Band minimum with anisotropic spin–orbit coupling, in a hexagonal lattice with plane group p6mm

A spin-½ particle in the infinite plane has H = p² + 0.3 p₁σy − 0.15 p₂σx + V, where p₁ and p₂ are the components of −i∇ along ∇x and across it (on the side of ∇y), and

V = 0.2 C₁ − 0.1 C₂
C₁ = cos x + cos y + cos(x − y)
C₂ = cos(3x − 2y) + cos(3x − y) + cos(2x − 3y) + cos(2x + y) + cos(x − 3y) + cos(x + 2y)

The coordinates are the phases bᵢ·r of the cell's reciprocal basis, so ∇² = ∂x² + ∂x∂y + ∂y², with energies in units of ħ²b₁²/2m. Reciprocal vectors G = (h, j) have integer entries, and |G|² = h² + hj + j². Bound its least energy E₁ over all Bloch vectors.

Bounds are rounded outwards (lower ones down, upper ones up), and squared distances are rounded up. Percentages come from the printed numbers.

Term by term V ≥ −(0.2×3 + 0.1×6) = −1.2, and subdividing the cell proves V ≥ v = −0.463. First bound E₀, the least energy of p² + V, whose eigenfunction is positive and so fully symmetric.

function | t = p² | mean square
f₁ = 1 | 0 | 1
f₂ = cos x + cos y + cos(x − y) | 1 | 3/2
f₃ = cos(2x − y) + cos(x − 2y) + cos(x + y) | 3 | 3/2
f₄ = cos 2x + cos 2y + cos(2x − 2y) | 4 | 3/2
f₅ = cos(3x − 2y) + cos(3x − y) + cos(2x − 3y) + cos(2x + y) + cos(x − 3y) + cos(x + 2y) | 7 | 3
f₆ = cos 3x + cos 3y + cos(3x − 3y) | 9 | 3/2
f₇ = cos(4x − 2y) + cos(2x − 4y) + cos(2x + 2y) | 12 | 3/2
f₈ = cos(4x − 3y) + cos(4x − y) + cos(3x − 4y) + cos(3x + y) + cos(x − 4y) + cos(x + 3y) | 13 | 3

C₁f₁ = f₂
C₂f₁ = f₅
Vf₁ = 0.2 f₂ − 0.1 f₅
C₁f₂ = (3/2) f₁ + f₂ + f₃ + (1/2) f₄
C₂f₂ = f₃ + f₄ + (1/2) f₅ + f₆ + f₇ + (1/2) f₈
Vf₂ = 0.3 f₁ + 0.2 f₂ + 0.1 f₃ − 0.05 f₅ − 0.1 f₆ − 0.1 f₇ − 0.05 f₈

Orthogonal to f₁ and f₂, p² + V ≥ t + v ≥ 3 − 0.463 = 2.537. So E = −0.053 is a lower bound if the Schur complement of p² + V − E on f₁ and f₂ is nonnegative. Each other function lowers that by at most the product of its couplings over t + v − E, which leaves [[a, b], [b, c]], with
a = 0.053 − 0.03/6.59 ≥ 0.0484
c = 1.8795 − 0.015/2.59 − 0.0075/6.59 − 0.015/8.59 − 0.015/11.59 − 0.0075/12.59 ≥ 1.8689
|b| = |0.3 − 0.015/6.59| ≤ 0.2978
As a > 0 and ac ≥ b², E₀ ≥ −0.053. From above, f₁ + u f₂ has energy (0.6 u + 1.8 u²)/(1 + 1.5 u²), and u = −0.16 gives E₀ ≤ −0.048. More functions give −0.05176 ≤ E₀ ≤ −0.05175.

Without V the least energy is min [p² − 0.3 |p|] = −0.0225, so E₁ ≥ −0.4855. Multiplying the minimizing spinor plane wave by that eigenfunction gives E₁ ≤ E₀ − 0.0225 ≤ −0.0742. Completing squares, H = (p₁ + 0.15σy)² + (p₂ − 0.075σx)² − 0.028125 + V. A gauge field, even a matrix one, can't bring the kinetic energy below that of the spinor's modulus, so this diamagnetic inequality gives E₁ ≥ E₀ − 0.028125 ≥ −0.0799. Or give a share s of p² to the spin terms and the rest to V, and add the two parts' least energies. These rows include the best of s = 0.1, 0.2, …, 0.9:

s | spin part ≥ | lattice part ≥ | E₁ ≥
0.3 | −0.0750 | −0.0675 | −0.1425
0.5 | −0.0450 | −0.0841 | −0.1291
0.7 | −0.0322 | −0.1108 | −0.1430

V's symmetries that keep the two axes, with the spin turned to match, and time reversal leave 1/4 of the zone, a quadrilateral with corners Γ = (0, 0), M = (1/2, 0), K = (1/3, 1/3) and K′ = (−1/3, 2/3). Keep 146 spinor waves, and use H ≥ p² − 0.3 |p| − 0.463 on the rest, with |p| ≥ |G| − max |k|, in a Schur complement at energy 0.4, to get a lower matrix. Cut the domain into cells, and let μ be the lower matrix's least eigenvalue at k, which is at most the lowest band there. For any point c, μ − |k − c|² is concave in k, so its least value at the corners bounds the whole cell. With rounded entries, eight triangles give E₁ ≥ −0.0757:

corners | μ there | c | squared distance to c | least difference
(−1/6, 1/3), (1/6, 1/6), K′ | −0.0176, −0.0491, 0.0785 | (0.04, 0.29) | 0.0357, 0.0157, 0.1407 | −0.0648
Γ, (1/8, 0), (1/12, 1/12) | −0.0538, −0.0741, −0.0707 | (0.12, 0.01) | 0.0157, 0.0001, 0.0041 | −0.0748
Γ, (1/6, 1/6), (−1/6, 1/3) | −0.0538, −0.0491, −0.0176 | (0.06, 0.09) | 0.0171, 0.0255, 0.0555 | −0.0746
(1/12, 1/12), (1/4, 0), (1/6, 1/6) | −0.0707, −0.0654, −0.0491 | (0.15, 0.05) | 0.0034, 0.0075, 0.0159 | −0.0741
(1/8, 0), (1/4, 0), (1/12, 1/12) | −0.0741, −0.0654, −0.0707 | (0.15, 0.01) | 0.0010, 0.0091, 0.0050 | −0.0757
(1/6, 1/6), K, K′ | −0.0491, 0.0785, 0.0785 | (0.04, 0.29) | 0.0157, 0.1007, 0.1407 | −0.0648
(1/6, 1/6), M, K | −0.0491, 0.0357, 0.0785 | (1/6, 1/6) | 0, 0.0834, 0.0834 | −0.0491
(1/4, 0), M, (1/6, 1/6) | −0.0654, 0.0357, −0.0491 | (0.24, 0.02) | 0.0003, 0.0628, 0.0162 | −0.0657

Ritz's value at about (0.150, 0), found by the bisection below, gives E₁ ≤ −0.074637. The slack is the distance to the best upper bound, as a share of E₀ − E₁ ≈ 0.0229. Now bisect the worst cell repeatedly, each half keeping its parent's bound if that is better. Here the corner values and distances aren't rounded.

method | E₁ ≥ | slack | time
diamagnetic | −0.0799 | 23% | –
sharing, s = 0.5 | −0.1291 | 238% | –
two triangles | −0.0942 | 85% | 40 ms
eight triangles | −0.07498 | 1.5% | 0.2 s
30 triangles | −0.074639 | 0.0087% | 0.9 s

So −0.074639 ≤ E₁ ≤ −0.074637. At Γ the band is at least −0.0538, so the minimum isn't there. The spin terms gain between 1.01 and 1.02 times what they do without V. At other couplings:

spin–orbit terms times | E₀ − E₁ | without V | a near-best k
0.5 | [0.0057, 0.0058] | 0.0056 | (0.08, 0)
1 | [0.0228, 0.0229] | 0.0225 | (0.15, 0)
1.5 | [0.0514, 0.0515] | 0.0506 | (0.23, 0)